The transverse-field Ising model on a polyhedron of 4 triangles and 4 quadrilaterals, at Γ = 0.5

With Pauli matrices on 8 sites, H = C − Γ Σ Xᵢ and C = Σ J ZᵢZⱼ over 14 bonds:
J = 2 on 4–6, 6–8
J = 1 on 1–2, 3–4, 3–6, 4–5, 5–6, 5–8, 6–7, 7–8
J = −1 on 1–4, 1–8, 2–3, 2–7
Bound the lowest energy E₀.

Bounds are rounded outwards (lower ones down, upper ones up), and the values g(b) are rounded down before they are summed. Errors come from the printed bounds.

C is least, −10, in 2 configurations, such as {2,3,5,6,7} down, which frustrates 3–6, 5–6, 6–7. So −10 − 8×0.5 = −14 ≤ E₀ ≤ −10. Give each site half of its bonds' energy, of size at most ½Σ|J|. Xᵢ anticommutes with that, so E₀ ≥ −5×√(0.5² + 1.5²) − 2×√(0.5² + 2.5²) − √(0.5² + 3.5²) ≥ −16.541. That ignores frustration. Sharing out only 0.2C, and bounding the rest by C's minimum, E₀ ≥ −0.8×10 − 5×√(0.5² + 0.3²) − 2×√(0.5² + 0.5²) − √(0.5² + 0.7²) ≥ −13.190.

No off-diagonal element is positive, so E₀ ≥ min Hψ/ψ over configurations, for any ψ > 0 (Barta). Take ψ = r^(C/2) with r = 0.66. If flipping site i raises C by 2bᵢ, then Hψ/ψ = Σ g(bᵢ) with g(b) = −b/2 − 0.5×0.66ᵇ, which is at least −3.528 at b = 7, −2.563 at 5, −1.644 at 3, −0.83 at 1, −0.258 at −1, −0.24 at −3, −1.493 at −5, −5.666 at −7. The worst configuration at each value of C:
C | configurations | down spins of the worst | Hψ/ψ
−10 | 2 | {2,3,5,6,7} | 2g(5) + 2g(3) + 4g(1) ≥ −11.734
−8 | 10 | {2,3,5,6} | g(5) + 3g(3) + 3g(1) + g(−1) ≥ −10.243
−6 | 18 | {2,5,6} | g(5) + 3g(3) + g(1) + 3g(−1) ≥ −9.099
−4 | 32 | {3,5,6,7} | 2g(5) + 3g(1) + 2g(−1) + g(−3) ≥ −8.372
−2 | 52 | {2,3,7} | 4g(3) + 2g(−1) + 2g(−3) ≥ −7.572
0 | 46 | {1,4} | g(5) + g(3) + 2g(1) + 2g(−1) + g(−3) + g(−5) ≥ −8.116
2 | 36 | {1,3,4} | g(3) + 2g(1) + 4g(−1) + g(−5) ≥ −5.829
4 | 32 | {2,3} | 2g(3) + g(1) + g(−1) + 3g(−3) + g(−5) ≥ −6.589
6 | 10 | {1,2,4} | g(5) + 3g(−1) + 3g(−3) + g(−5) ≥ −5.55
8 | 6 | {} | 2g(1) + 2g(−1) + 3g(−3) + g(−7) ≥ −8.562
10 | 10 | {1} | g(3) + 3g(−1) + g(−3) + 2g(−5) + g(−7) ≥ −11.31
16 | 2 | {1,2} | 5g(−3) + 2g(−5) + g(−7) ≥ −9.852
So Barta's bound is E₀ ≥ −11.734.

The eigenvector certifies −10.60501 ≤ E₀ ≤ −10.60500. It has mean X ≈ 0.29, and weight ≈ 0.79 on the 2 minima of C. Optimized Barta and Rayleigh bounds, with sizes counted after symmetry, and errors from that upper end relative to the 0.605 that it gains below −10:
  log ψ ∝ C (1 parameter): −11.723 (185%) and −10.403 (33%)
  a weight per bond (8 parameters): −10.867 (43%) and −10.531 (12%)
  + ZᵢZⱼ at distance 2 (17 parameters): −10.654 (8.1%) and −10.581 (4.0%)
  + all ZᵢZⱼ (18 parameters): −10.651 (7.6%) and −10.582 (3.8%)
  + any function of each bᵢ (30 parameters, 0.1 s): −10.6086 (0.60%) and −10.6030 (0.33%)
Minimizing ⟨H⟩ subject only to ⟨O†O⟩ ≥ 0 needs no enumeration. It gives −11.161 (92%; 60 moments) with O spanned by 1 and single Paulis, −10.780 (29%; 130 moments) with bond ZZ too and −10.6074 (0.40%; 776 moments, 0.6 s) with all bond strings.

The two simple lower bounds at other fields, each retuned, with wC shared out among the sites and the rest bounded by C's minimum:
Γ | w | anticommutation ≥ | r | Barta ≥ | E₀ ≤
0.25 | 0.1 | −11.60 | 0.585 | −10.72 | −10.15
1 | 0.4 | −16.38 | 0.74 | −14.22 | −12.28
3 | 1 | −29.20 | 0.8676 | −27.29 | −25.49
10 | 1 | −81.77 | 0.9531 | −81.18 | −80.47